Bounds on the spin states of a ligand-bridged pair of ions of spin 1/2 and 1

The cluster has four orbitals and five electrons, with model parameters in eV:
- ion A: orbital d₁ at ε = −2; U = 4
- ligand L: orbital p at ε = 0; no interaction
- ion B: orbitals d₁ and d₂ at ε = −4.4; U = 4, J = 0.8
Each atom has Σ εᵢnᵢ + U Σ nᵢ↑nᵢ↓, plus Kanamori's (U − 5J/2)nᵢnⱼ − 2J Sᵢ·Sⱼ + J(c†ᵢ↑c†ᵢ↓cⱼ↓cⱼ↑ + h.c.) for each pair of its orbitals. The hopping −t Σσ (c†ᵢσ cⱼσ + h.c.) has t = 1.2 for A(d₁)–L(p) and B(d₁)–L(p).

E(S) is this finite model's lowest energy with total spin S, measured from −9.2 eV, the rounded minimum without hopping. Which spin is lowest, and how much of the Hilbert space does a proof need?

Bounds are rounded outwards (lower ones down, upper ones up, after a tiny safety margin that can shift even round values). Differences and percentages come from the printed numbers.

Write n(s) for an atom with n electrons and spin s. The atomic multiplets used below are
- A: 0(0) at 0; 1(1/2) at −2; 2(0) at 0
- L: 0 for any filling
- B: 1(1/2) at −4.4; 2(1) at −7.2; 2(0) at −5.6; 3(1/2) at −5.2

Sort the states of spin S into classes by the multiplet on each atom. If a state's parts have lengths xₖ, then ⟨H⟩ ≥ Σ fₖxₖ² − 2Σ τₖₗxₖxₗ, where fₖ is class k's atomic energy and τₖₗ, for l < k, is the norm of the hopping between two classes. So this comparison matrix's lowest eigenvalue bounds E(S) from below. H also conserves the parity of the electron count in each of {A(d₁), L(p), B(d₁)} and B(d₂), so each parity sector can have its own matrix, and E(S) is at least the least of their bounds. Numerically a lowest state lies in (even, odd) for S = 1/2 and 3/2. There the matrix has eight classes for S = 1/2 and three classes for S = 3/2.

class | A L B | f | τ to earlier rows, S = 1/2 | τ to earlier rows, S = 3/2 | x² at the bound, S = 1/2 | true weight
1 | 1(1/2) 2(0) 2(1) | 0 | – | – | 0.440 | 0.517
2 | 1(1/2) 2(0) 2(0) | 1.6 | – | no such state | 0.053 | 0.007
3 | 1(1/2) 1(1/2) 3(1/2) | 2 | 1.20 to 1, 1.20 to 2 | 1.20 to 1 | 0.249 | 0.198
4 | 2(0) 1(1/2) 2(1) | 2 | 1.20 to 1 | 1.20 to 1 | 0.140 | 0.172
5 | 2(0) 1(1/2) 2(0) | 3.6 | 1.20 to 2 | no such state | 0.013 | 0.007
6 | 0(0) 2(0) 3(1/2) | 4 | 1.70 to 3 | no such state | 0.023 | 0.018
7 | 2(0) 0(0) 3(1/2) | 4 | 1.70 to 3, 1.47 to 4, 0.849 to 5 | no such state | 0.072 | 0.069
8 | 2(0) 2(0) 1(1/2) | 4.8 | 1.47 to 4, 0.849 to 5 | no such state | 0.010 | 0.012

With their entries unrounded, the matrices' lowest eigenvalues are at least −1.579 and −0.970. Next, keep all states below a cut in f. Alone they give an upper bound. Keeping their coupling to the rest, whose own block is replaced by floors from its comparison matrix, gives a lower bound. For S = 1/2 the cuts keep 1, 8 and 19 of 20 states. The last row is a verified diagonalization, and the others took 0.06 s in all.

method | E(1/2) | E(3/2)
classes by charge alone | ≥ −1.931 | ≥ −0.970
classes by multiplet | ≥ −1.822 | ≥ −0.970
classes by multiplet and parity | ≥ −1.579 | ≥ −0.970
cut at 1 eV | [−1.579, 0.001] | [−0.970, 0.001]
cut at 3 eV | [−1.410, −0.969] | [−0.970, −0.969]
cut at 6 eV | [−1.402, −1.401] | [−0.970, −0.969]
all states | [−1.4016, −1.4015] | [−0.9698, −0.9697]

For S = 1/2 the multiplet bound in the sector shown misses the last row's upper end by 0.1775 eV, or 13% of |E(1/2)|, which measures the gain from hopping. Making the true state's couplings between classes all negative changes nothing, so the slack comes from its parts not attaining the norms and floors. The ground state is a doublet, and the quartet is 431.7 to 431.9 meV higher. Given its upper bound, the rows down to classes by charge alone already exclude the other spin shown.

With every hopping scaled, the bound by multiplet and parity and a numerical eigenvector give these brackets.

factor | E(1/2) | E(3/2) | width/|E(1/2)|
0.25 | [−0.0923, −0.0903] | [−0.08628, −0.08627] | 2.2%
0.5 | [−0.390, −0.363] | [−0.31149, −0.31148] | 7.4%
1.5 | [−3.154, −2.829] | [−1.73496, −1.73495] | 11%
2 | [−4.845, −4.401] | [−2.53837, −2.53836] | 10%